Heat-bath dynamics of a solid-on-solid interface between two walls

Each site of an infinite chain has a height from 0 to 2. A configuration's weight has a factor 1/2 for each step of size 1 and 1/4 for each step of size 2. At rate 1 each site is redrawn given all the others. Bound the generator's gap Δ in equilibrium.

All bounds are rounded outwards (lower ones down, upper ones up). The percentage width comes from the printed bounds, as does the percentage after “at least”, which is rounded down.

Minus the generator is H = Σhᵢ, with projectors hᵢ = 1 − (conditional average over site i). In each context, with a dot for that site, the odds of 0:1:2 are
16:4:1 in 0·0
4:4:1 in 0·1 1·0
1:1:1 in 0·2 2·0
1:4:1 in 1·1
1:4:4 in 1·2 2·1
1:4:16 in 2·2

Path coupling gives Δ ≥ κ if a one-site difference between two copies always heals faster, by κ, than it spreads. The difference heals at rate 1, and spreads at the total variation by which it shifts a neighbour's law. When the site beyond is 0, 1, 2, that is:
difference | either side | worst total
0/1 | 20/63, 5/18, 2/9 | 40/63
0/2 | 3/7, 1/3, 3/7 | 6/7
1/2 | 2/9, 5/18, 20/63 | 40/63
So κ = 1 − 6/7 = 1/7.

On 2 free sites (in parentheses) between fixed ones, the slowest blocks of H are
0(00,01,02,10,11,12,20,21,22)0 (and 1 more with this spectrum): [[30,−12,−3,−12,0,0,−3,0,0], [−48,86,−3,0,−28,0,0,−7,0], [−48,−12,102,0,0,−21,0,0,−21], [−48,0,0,86,−28,−7,−3,0,0], [0,−28,0,−28,70,−7,0,−7,0], [0,0,−21,−28,−28,98,0,0,−21], [−48,0,0,−12,0,0,102,−21,−21], [0,−28,0,0,−28,0,−21,98,−21], [0,0,−21,0,0,−21,−21,−21,84]]/63, characteristic polynomial x(x − 2)⁴(63x² − 92x + 33)(63x² − 160x + 101), eigenvalues 0, (46 − √37)/63, (46 + √37)/63, (80 − √37)/63, (80 + √37)/63, …

A short certificate, checked exactly, is M = {h₁,h₂} + ΣᵢΣ_P aᵢ(P) Pᵢ ≥ 0, where h = ΣP, with one projector P for each context:
context | a₁, a₂ | 1 − Σa
0·0, 0·1, 2·1, 2·2 | 0.4, 0.32 | 0.28
0·2, 1·1, 2·0 | 0.35, 0.37 | 0.28
1·0, 1·2 | 0.3, 0.42 | 0.28
The anticommutators have total weight 1 at distance 1, as in H², and farther terms commute and have products ≥ 0. So the translates of M add up to at most H² − 0.28H, and Δ ≥ 0.28.

The transfer matrix on 0, 1, 2 is [[4,2,1], [2,4,2], [1,2,4]]/4. From (4x − 3)(4x² − 9x + 3) = 0 its top eigenvalue is (9 + √33)/8, with eigenvector (1, 1.186, 1). Unrounded, these give P(00) = 0.15926, P(01) = 0.09445, P(02) = 0.03981, P(10) = 0.09445, P(11) = 0.22406, P(12) = 0.09445, P(20) = 0.03981, P(21) = 0.09445, P(22) = 0.15926.

Upper bounds. A test function Σₓe^(ikx)uₓ gives Δ ≤ f/S, its Dirichlet form over its variance, per site. Below, [w] is 1 where the string w occurs and 0 elsewhere. For u = height at k = 0, f sums probability × rate × |change|² over one direction of each move that contributes: 0(1→0)0 0.02160 × 16/21 × 1; 0(1→0)1 0.05125 × 4/9 × 1; 0(1→0)2 0.02160 × 1/3 × 1; 0(2→0)0 0.005400 × 16/21 × 4; 0(2→0)1 0.01281 × 4/9 × 4; 0(2→0)2 0.02160 × 1/3 × 4; 0(2→1)0 0.005400 × 4/21 × 1; 0(2→1)1 0.01281 × 4/9 × 1; 0(2→1)2 0.02160 × 1/3 × 1; 1(1→0)0 0.05125 × 4/9 × 1; 1(1→0)1 0.1216 × 1/6 × 1; 1(1→0)2 0.05125 × 1/9 × 1; 1(2→0)0 0.01281 × 4/9 × 4; 1(2→0)1 0.03039 × 1/6 × 4; 1(2→0)2 0.05125 × 1/9 × 4; 1(2→1)0 0.01281 × 4/9 × 1; 1(2→1)1 0.03039 × 2/3 × 1; 1(2→1)2 0.05125 × 4/9 × 1; 2(1→0)0 0.02160 × 1/3 × 1; 2(1→0)1 0.05125 × 1/9 × 1; 2(1→0)2 0.02160 × 1/21 × 1; 2(2→0)0 0.02160 × 1/3 × 4; 2(2→0)1 0.05125 × 1/9 × 4; 2(2→0)2 0.08641 × 1/21 × 4; 2(2→1)0 0.02160 × 1/3 × 1; 2(2→1)1 0.05125 × 4/9 × 1; 2(2→1)2 0.08641 × 4/21 × 1. S is the Fourier sum of the covariances at all distances, and both come from unrounded values. The best few distinct bounds from each length of string, with k the best multiple of π/2 or π/3 for each u:
u | mean | covariance at distance 0, 1, … | k | S | f | Δ ≤
height | 1.00 | 0.587, 0.239, 0.0972 | 0 | 1.393 | 0.4201 | 0.302
[0] | 0.294 | 0.207, 0.0731, 0.0273 | 0 | 0.4431 | 0.1596 | 0.361
[1] | 0.413 | 0.242, 0.0535, 0.0118 | 0 | 0.3798 | 0.2182 | 0.575
[0] − [1] | −0.119 | 0.692, 0.180, 0.0509 | 0 | 1.203 | 0.5959 | 0.496
[00] | 0.159 | 0.134, 0.0610, 0.0215 | 0 | 0.325 | 0.168 | 0.517
[11] | 0.224 | 0.174, 0.0714, 0.0158 | 0 | 0.35703 | 0.27597 | 0.773
[000] | 0.0864 | 0.0789, 0.0394, 0.0180 | 0 | 0.214 | 0.146 | 0.683
[111] | 0.122 | 0.107, 0.0512, 0.0210 | 0 | 0.26308 | 0.25809 | 0.982
Optimizing u on 2, 3, 4, 5 sites (6, 18, 54, 162 parameters, 0.2 s) gives Δ ≤ 0.3017, 0.3015, 0.3015, 0.3015 at k = 0.

Lower bounds. Let εₘ be the least nonzero level of m consecutive terms with the worst fixed boundary. Terms more than 1 apart commute, so their products are ≥ 0, and ‖h‖ ≤ 1. Squaring the block and adding its translates, as Knabe did, then gives Δ ≥ (mεₘ − 1)/(m − 1). Gosset and Mozgunov's weights j(m + 1 − j) on the terms give (35/32)(ε₅ − 1/7) at m = 5. More flexibly, a semidefinite program makes Σᵢⱼhᵢhⱼ/(m − |i − j|) − γΣhᵢ/m + Y⊗1 − 1⊗Y ≥ 0 on the block, where Y acts on the excited states of m − 1 terms, within each class of strings that they connect. Over all translates Y cancels and only distant products are missing, so H² ≥ γH and Δ ≥ γ.
m | largest matrix | εₘ ≥ | that boundary | Knabe | Gosset–Mozgunov | unknowns in Y | γ | seconds
2 | 9 | 0.6336 | 0…0 | 0.2672 | 0.2672 | 27 | 0.2938 | 0.06
3 | 27 | 0.4928 | 0…0 | 0.2392 | 0.267 | 324 | 0.2983 | 0.2
4 | 81 | 0.4261 | 0…0 | 0.2348 | 0.269 | 3159 | 0.3002 | 11
5 | 243 | 0.3893 | 0…0 | 0.236 | 0.269 | – | not run | 0.3

What mattered at m = 3. Each version of that inequality is limited by a worst block state (uncertified), whose products at distance 0, 1, … add up to about the best γ, in units of its energy. With Y = 0 it has 25, 50, 25% of its energy on successive terms (averaged over degenerate states), whereas Y forces equal shares.
version | % of its energy in the leading contexts | products by distance | γ
Y = 0 | 0·0: 17, 2·2: 17, 0·1: 10, 1·0: 10, the rest: 46 | 1.000, −0.761, 0.0002 | 0.2395
no products beyond distance 1 | 1·1: 14, 0·0: 12, 2·2: 12, 0·1: 12, the rest: 50 | 1.000, −0.704 | 0.2960
full | 1·1: 14.8, 0·1: 11.7, 1·0: 11.7, 1·2: 11.7, the rest: 50.1 | 1.000, −0.702, 0.001 | 0.2983

So 0.3002 ≤ Δ ≤ 0.3015, a width of 0.43% of the upper bound. The level ε₅ exceeds Δ by at least 29%.